Local energies for the Bose–Hubbard model on two tetrahedra that share an edge

The bonds ⟨ij⟩ are 1–2, 1–3, 1–4, 2–3, 2–4, 3–4, 3–5, 3–6, 4–5, 4–6, 5–6. N bosons have H = −Σ t(bᵢ†bⱼ + bⱼ†bᵢ) + Σ U nᵢ(nᵢ − 1)/2. Enclose the lowest eigenvalue E₀ for
  (a) N = 3; t = 1 on 1–2, 5–6 and 3 elsewhere; U = 3
  (b) N = 3; t = 2 on 1–2, 3–4, 5–6 and 3 elsewhere; U = 8 on sites 3, 4 and −2 elsewhere

Bounds are rounded outwards (lower ones down, upper ones up). Percentages come from the rounded numbers as printed.

(a) Use the symmetric wavefunction ψ of the N positions, labelled by the sites' occupations. A hop from a site with n bosons then carries a factor n. No off-diagonal element is positive, so by Perron–Frobenius some ground state is nonnegative and has every symmetry. Up to the site permutations (1 5 2 6), (1 2) and (3 4), the amplitudes (with their weights) are ψ₁ on 300000 (4), ψ₂ on 210000 (12), ψ₃ on 201000 (24), ψ₄ on 200010 (24), ψ₅ on 111000 (24), ψ₆ on 110010 (24), ψ₇ on 102000 (24), ψ₈ on 101100 (24), ψ₉ on 101010 (48), ψ₁₀ on 003000 (2), ψ₁₁ on 002100 (6). The weight w counts the configurations that share an amplitude, times N!/Π nᵢ!. H is symmetric for the squared norm Σ wψ², and ⟨H⟩ = Σ wψ(Hψ)/Σ wψ². On the amplitudes, H acts as
  (Hψ)₁ = 9ψ₁ − 3ψ₂ − 18ψ₃
  (Hψ)₂ = −ψ₁ + ψ₂ − 6ψ₃ − 12ψ₅
  (Hψ)₃ = −3ψ₁ − 3ψ₂ − 6ψ₄ − 2ψ₅ − 6ψ₇ − 6ψ₈
  (Hψ)₄ = −6ψ₃ + 2ψ₄ − 2ψ₆ − 12ψ₉
  (Hψ)₅ = −6ψ₂ − 2ψ₃ − 3ψ₅ − 6ψ₆ − 6ψ₇ − 6ψ₈
  (Hψ)₆ = −2ψ₄ − 6ψ₅ − ψ₆ − 12ψ₉
  (Hψ)₇ = −6ψ₃ − 6ψ₅ + 2ψ₇ − 6ψ₈ − 12ψ₉ − 3ψ₁₀ − 3ψ₁₁
  (Hψ)₈ = −6ψ₃ − 6ψ₅ − 6ψ₇ − ψ₈ − 12ψ₉ − 6ψ₁₁
  (Hψ)₉ = −6ψ₄ − 6ψ₆ − 6ψ₇ − 6ψ₈ − 5ψ₉
  (Hψ)₁₀ = −36ψ₇ + 9ψ₁₀ − 9ψ₁₁
  (Hψ)₁₁ = −12ψ₇ − 24ψ₈ − 3ψ₁₀ − 3ψ₁₁
The row sums are −12, −18, −26, −18, −29, −21, −34, −37, −29, −36, −42, so E₀ ≥ −42 (Gershgorin).

For any positive ψ, the lowest level is a weighted average of the entry-by-entry ratios Hψ/ψ, as the overlap of ψ with that nonnegative ground state shows. So the least ratio is a lower bound (Barta), while ⟨H⟩ is an upper bound. ψ = (2, 2, 3, 2, 3, 2, 4, 5, 3, 5, 6) gives Hψ = (−42, −54, −84, −54, −93, −60, −127, −137, −93, −153, −201), with ratios −21, −27, −28, −27, −31, −30, −31.75, −27.4, −31, −30.6, −33.5. The least gives E₀ ≥ −67/2 = −33.5, and ⟨H⟩ = (−336 − 1296 − 6048 − 2592 − 6696 − 2880 − 12192 − 16440 − 13392 − 1530 − 7236)/(16 + 48 + 216 + 96 + 216 + 96 + 384 + 600 + 432 + 50 + 216) ≤ −29.8050.

ψ = (4, 5, 7, 5, 8, 6, 11, 12, 8, 14, 17) gives Hψ = (−105, −137, −211, −140, −242, −160, −329, −366, −244, −423, −513), with ratios of about −26.25, −27.4, −30.14, −28, −30.25, −26.67, −29.91, −30.5, −30.5, −30.21, −30.18. The least gives E₀ ≥ −61/2 = −30.5, and ⟨H⟩ = (−1680 − 8220 − 35448 − 16800 − 46464 − 23040 − 86856 − 105408 − 93696 − 11844 − 52326)/(64 + 300 + 1176 + 600 + 1536 + 864 + 2904 + 3456 + 3072 + 392 + 1734) ≤ −29.9280.

Hence −30.5 ≤ E₀ ≤ −29.9280, a gap of 1.9% of the trial energy's depth below the best unsymmetrized configuration (at 0). Numerically (uncertified) E₀ ≈ −29.9642, so the lower bound has 94% of the slack.

(b) Now
  (Hψ)₁ = −6ψ₁ − 6ψ₂ − 18ψ₃
  (Hψ)₂ = −2ψ₁ − 6ψ₂ − 6ψ₃ − 12ψ₅
  (Hψ)₃ = −3ψ₁ − 3ψ₂ − 4ψ₃ − 6ψ₄ − 4ψ₅ − 6ψ₇ − 6ψ₈
  (Hψ)₄ = −6ψ₃ − 4ψ₄ − 4ψ₆ − 12ψ₉
  (Hψ)₅ = −6ψ₂ − 4ψ₃ − 2ψ₅ − 6ψ₆ − 6ψ₇ − 6ψ₈
  (Hψ)₆ = −4ψ₄ − 6ψ₅ − 2ψ₆ − 12ψ₉
  (Hψ)₇ = −6ψ₃ − 6ψ₅ + 6ψ₇ − 4ψ₈ − 12ψ₉ − 3ψ₁₀ − 3ψ₁₁
  (Hψ)₈ = −6ψ₃ − 6ψ₅ − 4ψ₇ − 2ψ₈ − 12ψ₉ − 6ψ₁₁
  (Hψ)₉ = −6ψ₄ − 6ψ₆ − 6ψ₇ − 6ψ₈ − 6ψ₉
  (Hψ)₁₀ = −36ψ₇ + 24ψ₁₀ − 6ψ₁₁
  (Hψ)₁₁ = −12ψ₇ − 24ψ₈ − 2ψ₁₀ + 4ψ₁₁
The row sums are −30, −26, −32, −26, −30, −24, −28, −36, −30, −18, −34, so E₀ ≥ −36.

ψ = (5, 4, 5, 4, 5, 4, 5, 6, 5, 4, 6) gives Hψ = (−144, −124, −157, −122, −144, −114, −144, −188, −144, −120, −188), with ratios of about −28.8, −31, −31.4, −30.5, −28.8, −28.5, −28.8, −31.33, −28.8, −30, −31.33. The least gives E₀ ≥ −157/5 = −31.4, and ⟨H⟩ = (−2880 − 5952 − 18840 − 11712 − 17280 − 10944 − 17280 − 27072 − 34560 − 960 − 6768)/(100 + 192 + 600 + 384 + 600 + 384 + 600 + 864 + 1200 + 32 + 216) ≤ −29.8236.

ψ = (15, 13, 16, 12, 15, 11, 15, 19, 14, 13, 20) gives Hψ = (−456, −384, −484, −356, −442, −328, −439, −572, −426, −348, −582), with ratios of about −30.4, −29.54, −30.25, −29.67, −29.47, −29.82, −29.27, −30.11, −30.43, −26.77, −29.1. The least gives E₀ ≥ −213/7 ≥ −30.4286, and ⟨H⟩ = (−27360 − 59904 − 185856 − 102528 − 159120 − 86592 − 158040 − 260832 − 286272 − 9048 − 69840)/(900 + 2028 + 6144 + 3456 + 5400 + 2904 + 5400 + 8664 + 9408 + 338 + 2400) ≤ −29.8752.

Hence −30.4286 ≤ E₀ ≤ −29.8752, a gap of 2.3% of the trial energy's depth below the best unsymmetrized configuration (at −6). Numerically E₀ ≈ −29.8839, so the lower bound has 98% of the slack.